Is there a gap in a chain of 3 species with biased exchange?

Each site of an infinite chain has the states |0⟩, |1⟩, |2⟩, and H = Σhᵢ, where hᵢ acts on 2 consecutive sites as P₁ + P₂ + 2P₃, with orthogonal projectors on
P₁: |01⟩ − 3|10⟩
P₂: |02⟩ − 2|20⟩
P₃: |12⟩ − 4|21⟩
Bound Δ, the infimum of the positive spectrum over all finite defects and domain walls between zero-energy states.

All bounds are rounded outwards (lower ones down, upper ones up). The percentage after “at least” comes from the printed bounds, and is rounded down.

The moves conserve the counts N(1) and N(2). Up to period 3, the repeating patterns on which no term acts are 0, 1 and 2.

Upper bounds. H maps a finite defect in such patterns only to other shapes and positions of it, and any positive level among these is at least Δ (z is the Bloch phase per step, tried at ±1). A search of hundreds of defects for low levels gave these examples:
- …111 2 111… only hops, in steps of 1. On it 17H = 34 − 8z − 8z⁻¹. At z = 1 this is 18/17.
- …000 1 000… only hops, in steps of 1. On it 10H = 10 − 3z − 3z⁻¹. At z = 1 this is 2/5.
- …000 2 000… only hops, in steps of 1. On it 5H = 5 − 2z − 2z⁻¹. At z = 1 this is 1/5.

On 3 sites, h₁+h₂ splits the strings on which it acts into connected classes:
001 010 100 (and 1 more with this spectrum): [[1,−3,0], [−3,10,−3], [0,−3,9]]/10, eigenvalues 0, 7/10, 13/10
002 020 200 (and 1 more with this spectrum): [[1,−2,0], [−2,5,−2], [0,−2,4]]/5, eigenvalues 0, 3/5, 7/5
012 021 102 120 201 210: [[37,−80,−51,0,0,0], [−80,354,0,0,−68,0], [−51,0,187,−68,0,0], [0,0,−68,156,0,−80], [0,−68,0,0,153,−51], [0,0,0,−80,−51,473]]/170, eigenvalues 0, 0.583, 0.757, 1.42, 2.30, …
112 121 211 (and 1 more with this spectrum): [[2,−8,0], [−8,34,−8], [0,−8,32]]/17, eigenvalues 0, 26/17, 42/17

Lower bounds. Let εₘ be the least nonzero level of m consecutive terms with open ends. Terms more than 1 apart commute, so their products are ≥ 0, and ‖h‖ ≤ 2. Squaring the block and adding its translates, as Knabe did, then gives Δ ≥ (mεₘ − 2)/(m − 1), which no length below makes positive. Gosset and Mozgunov's weights j(m + 1 − j) on the terms give (28/27)(ε₆ − 3/14) at m = 6. A semidefinite program also finds a γ for which H² − γH splits into positive m-term pieces and positive distant products, so Δ ≥ γ.
m | largest matrix | εₘ ≥ | in the class of | Gosset–Mozgunov | unknowns in the program | γ | seconds
2 | 6 | 0.5832 | 012 | none | 3 | 0.199999 | 0.02
3 | 12 | 0.4215 | 0122 | none | – | not run | <0.01
4 | 30 | 0.3442 | 01222 | none | – | not run | 0.02
5 | 90 | 0.3014 | 012222 | 0.0171 | – | not run | 0.03
6 | 210 | 0.2752 | 0122222 | 0.0631 | – | not run | 0.1

A short certificate, checked exactly, is M = {h₁,h₂} + ΣᵢΣ_P aᵢ(P) g(P) Pᵢ ≥ 0, where h = Σg(P) P:
projector | g | a₁, a₂ | g − Σa
P₁ | 1 | 1/2, 3/10 | 1/5
P₂ | 1 | 2/5, 2/5 | 1/5
P₃ | 2 | 1/2, 13/10 | 1/5
The anticommutators have total weight 1 at distance 1, as in H², and farther terms commute and have products ≥ 0. So the translates of M add up to at most H² − (1/5)H, and Δ ≥ 1/5. On each class of connected states on which a term acts, M is
001 010 100 (and 1 more with this spectrum): [[3,−12,9], [−12,50,−42], [9,−42,45]]/100, characteristic polynomial x(5000x² − 4900x + 273), eigenvalues 0, 0.0593, 0.921
002 020 200 (and 1 more with this spectrum): [[2,−6,4], [−6,18,−12], [4,−12,8]]/25, eigenvalues 0 (×2), 28/25
012 021 102 120 201 210: [[385,−1280,−417,204,320,0], [−1280,5576,240,0,−1620,204], [−417,240,1513,−964,0,320], [204,0,−964,964,240,−1760], [320,−1620,0,240,867,−1521], [0,204,320,−1760,−1521,7819]]/1700, eigenvalues 0, 0.0136, 0.0597, 1.23, 3.65, …
112 121 211 (and 1 more with this spectrum): [[221,−964,320], [−964,4261,−1620], [320,−1620,1360]]/1445, eigenvalues 0, 0.451, 3.59

The certificate meets the last defect's level, so Δ = 1/5 exactly. The level ε₆ exceeds Δ by at least 37%.